Temple's inequality by Wick ordering in two dimensions

(a) A particle in two dimensions has H = −∇² + V with V = x⁴/10 + x²y²/10 + y⁴ − x²y/2 + x² + y² (ħ²/2m = 1). E₀ is its lowest energy. Enclose E₀ from the mean and variance of H in a Gaussian.
(b) As in (a), with V = x⁴/2 + x²y²/10 + y⁴ − x²y/2 + x² + y².
(c) As in (a), with V = x⁴ + x²y²/10 + y⁴ − x²y/2 + x² + y².

Bounds are rounded outwards (lower ones down, upper ones up), and energy variances are rounded up. Gaps and percentages come from the rounded numbers as printed.

(a) The ground state is unchanged by every reversal of coordinates that keeps V; let E₁ be the next such level. With V₀ = x² + 9y²/4,
  V − V₀ = (1/10)(x² − 3y²/4 − 5/4)² + (151/160)(y² − 115/151)² + (1/4)(xy − x)² − 425/604
V₀'s first such excited state is the one that grows as y times its Gaussian, at 1 + 3/2 + 3 = 11/2, so E₁ ≥ 11/2 − 425/604 > 47/10 = ρ. If E₁ ≥ ρ, then (H − E₀)(H − ρ) ≥ 0, so a state of mean energy η < ρ and variance σ² gives Temple's bounds η − σ²/(ρ − η) ≤ E₀ ≤ η.

If a Gaussian φ² gives x the variance α, the Wick powers :x²: = x² − α, :x³: = x³ − 3αx and :x⁴: = x⁴ − 6αx² + 3α² are orthogonal, with ⟨(:xⁿ:)²⟩ = n!αⁿ. Mixed powers are their products. In them, the constant term of Hφ/φ is η and the rest gives σ².

Take φ = e^(−x²/2 − y²), with variances (1/2, 1/4). Then
  Hφ/φ = x⁴/10 + x²y²/10 + y⁴ − x²y/2 − 3y² + 3
    = (1/10):x⁴: + (1/10):x²y²: + :y⁴: − (1/2):x²y: + (13/40):x²: − (29/20):y²: − (1/4):y: + 101/40
  σ² = (1/10)²(3/2) + (1/10)²(1/16) + (3/32) + (1/2)²(1/8) + (13/40)²(1/2) + (29/20)²(1/8) + (1/4)²(1/4) ≤ 0.472
with 56% of that from :y²:. So η = 101/40 and E₀ ≥ 101/40 − 0.472/(47/10 − 101/40) = 40159/17400 > 2.307.

Take φ = e^(−3x²/5 − 9y²/10), with variances (5/12, 5/18). Then
  Hφ/φ = x⁴/10 + x²y²/10 + y⁴ − x²y/2 − 11x²/25 − 56y²/25 + 3
    = (1/10):x⁴: + (1/10):x²y²: + :y⁴: − (1/2):x²y: − (73/450):x²: − (319/600):y²: − (5/24):y: + 239/96
  σ² = (1/10)²(625/864) + (1/10)²(625/11664) + (625/4374) + (1/2)²(125/1296) + (73/450)²(25/72) + (319/600)²(25/162) + (5/24)²(5/18) ≤ 0.24
with 60% of that from :y⁴:. So η = 239/96 and E₀ ≥ 239/96 − 0.24/(47/10 − 239/96) > 2.381.

So 2.381 ≤ E₀ ≤ 2.490, a gap of 4.4% of the zero-point energy. Numerically (uncertified) E₀ ≈ 2.4631. On the same scale the lower bounds 2.307 and 2.381 miss it by 6.3% and 3.3%, and the upper bounds 2.525 and 2.490 by 2.5% and 1.1%.

(b) With V₀ = x² + 9y²/4,
  V − V₀ = (1/2)(x² − 3y²/20 − 1/4)² + (791/800)(y² − 615/791)² + (1/4)(xy − x)² + y²/4 − 995/1582
V₀'s first such excited state is the one that grows as y times its Gaussian, at 1 + 3/2 + 3 = 11/2, so E₁ ≥ 11/2 − 995/1582 > 24/5 = ρ.

Take φ = e^(−x² − y²), with variances (1/4, 1/4). Then
  Hφ/φ = x⁴/2 + x²y²/10 + y⁴ − x²y/2 − 3x² − 3y² + 4
    = (1/2):x⁴: + (1/10):x²y²: + :y⁴: − (1/2):x²y: − (89/40):x²: − (59/40):y²: − (1/8):y: + 223/80
  σ² = (1/2)²(3/32) + (1/10)²(1/64) + (3/32) + (1/2)²(1/32) + (89/40)²(1/8) + (59/40)²(1/8) + (1/8)²(1/4) ≤ 1.02
with 61% of that from :x²:. So η = 223/80 and E₀ ≥ 223/80 − 1.02/(24/5 − 223/80) = 5875/2576 > 2.280.

Take φ = e^(−3x²/4 − 5y²/6), with variances (1/3, 3/10). Then
  Hφ/φ = x⁴/2 + x²y²/10 + y⁴ − x²y/2 − 5x²/4 − 16y²/9 + 19/6
    = (1/2):x⁴: + (1/10):x²y²: + :y⁴: − (1/2):x²y: − (11/50):x²: + (1/18):y²: − (1/6):y: + 799/300
  σ² = (1/2)²(8/27) + (1/10)²(1/25) + (243/1250) + (1/2)²(1/15) + (11/50)²(2/9) + (1/18)²(9/50) + (1/6)²(3/10) ≤ 0.306
with 64% of that from :y⁴:. So η = 799/300 and E₀ ≥ 799/300 − 0.306/(24/5 − 799/300) > 2.520.

So 2.520 ≤ E₀ ≤ 2.664, a gap of 5.5% of the zero-point energy. Numerically (uncertified) E₀ ≈ 2.6403. On the same scale the lower bounds 2.280 and 2.520 miss it by 14% and 4.6%, and the upper bounds 2.788 and 2.664 by 5.6% and 0.90%.

(c) With V₀ = x² + 9y²/4,
  V − V₀ = (x² − y²/5 − 1/4)² + (24/25)(y² − 45/64)² + (1/2)(xy − x/2)² + 3x²/8 − 275/512
V₀'s first such excited state is the one that grows as y times its Gaussian, at 1 + 3/2 + 3 = 11/2, so E₁ ≥ 11/2 − 275/512 > 49/10 = ρ.

Take φ = e^(−x² − y²), with variances (1/4, 1/4). Then
  Hφ/φ = x⁴ + x²y²/10 + y⁴ − x²y/2 − 3x² − 3y² + 4
    = :x⁴: + (1/10):x²y²: + :y⁴: − (1/2):x²y: − (59/40):x²: − (59/40):y²: − (1/8):y: + 461/160
  σ² = (3/32) + (1/10)²(1/64) + (3/32) + (1/2)²(1/32) + (59/40)²(1/8) + (59/40)²(1/8) + (1/8)²(1/4) ≤ 0.744
with 37% of that from :x²:. So η = 461/160 and E₀ ≥ 461/160 − 0.744/(49/10 − 461/160) > 2.512.

Take φ = e^(−7x²/8 − 7y²/8), with variances (2/7, 2/7). Then
  Hφ/φ = x⁴ + x²y²/10 + y⁴ − x²y/2 − 33x²/16 − 33y²/16 + 7/2
    = :x⁴: + (1/10):x²y²: + :y⁴: − (1/2):x²y: − (179/560):x²: − (179/560):y²: − (1/7):y: + 2763/980
  σ² = (384/2401) + (1/10)²(64/2401) + (384/2401) + (1/2)²(16/343) + (179/560)²(8/49) + (179/560)²(8/49) + (1/7)²(2/7) ≤ 0.371
with 43% of that from :x⁴:. So η = 2763/980 and E₀ ≥ 2763/980 − 0.371/(49/10 − 2763/980) > 2.641.

So 2.641 ≤ E₀ ≤ 2.820, a gap of 6.4% of the zero-point energy. Numerically (uncertified) E₀ ≈ 2.7907. On the same scale the lower bounds 2.512 and 2.641 miss it by 10% and 5.4%, and the upper bounds 2.882 and 2.820 by 3.3% and 1.0%.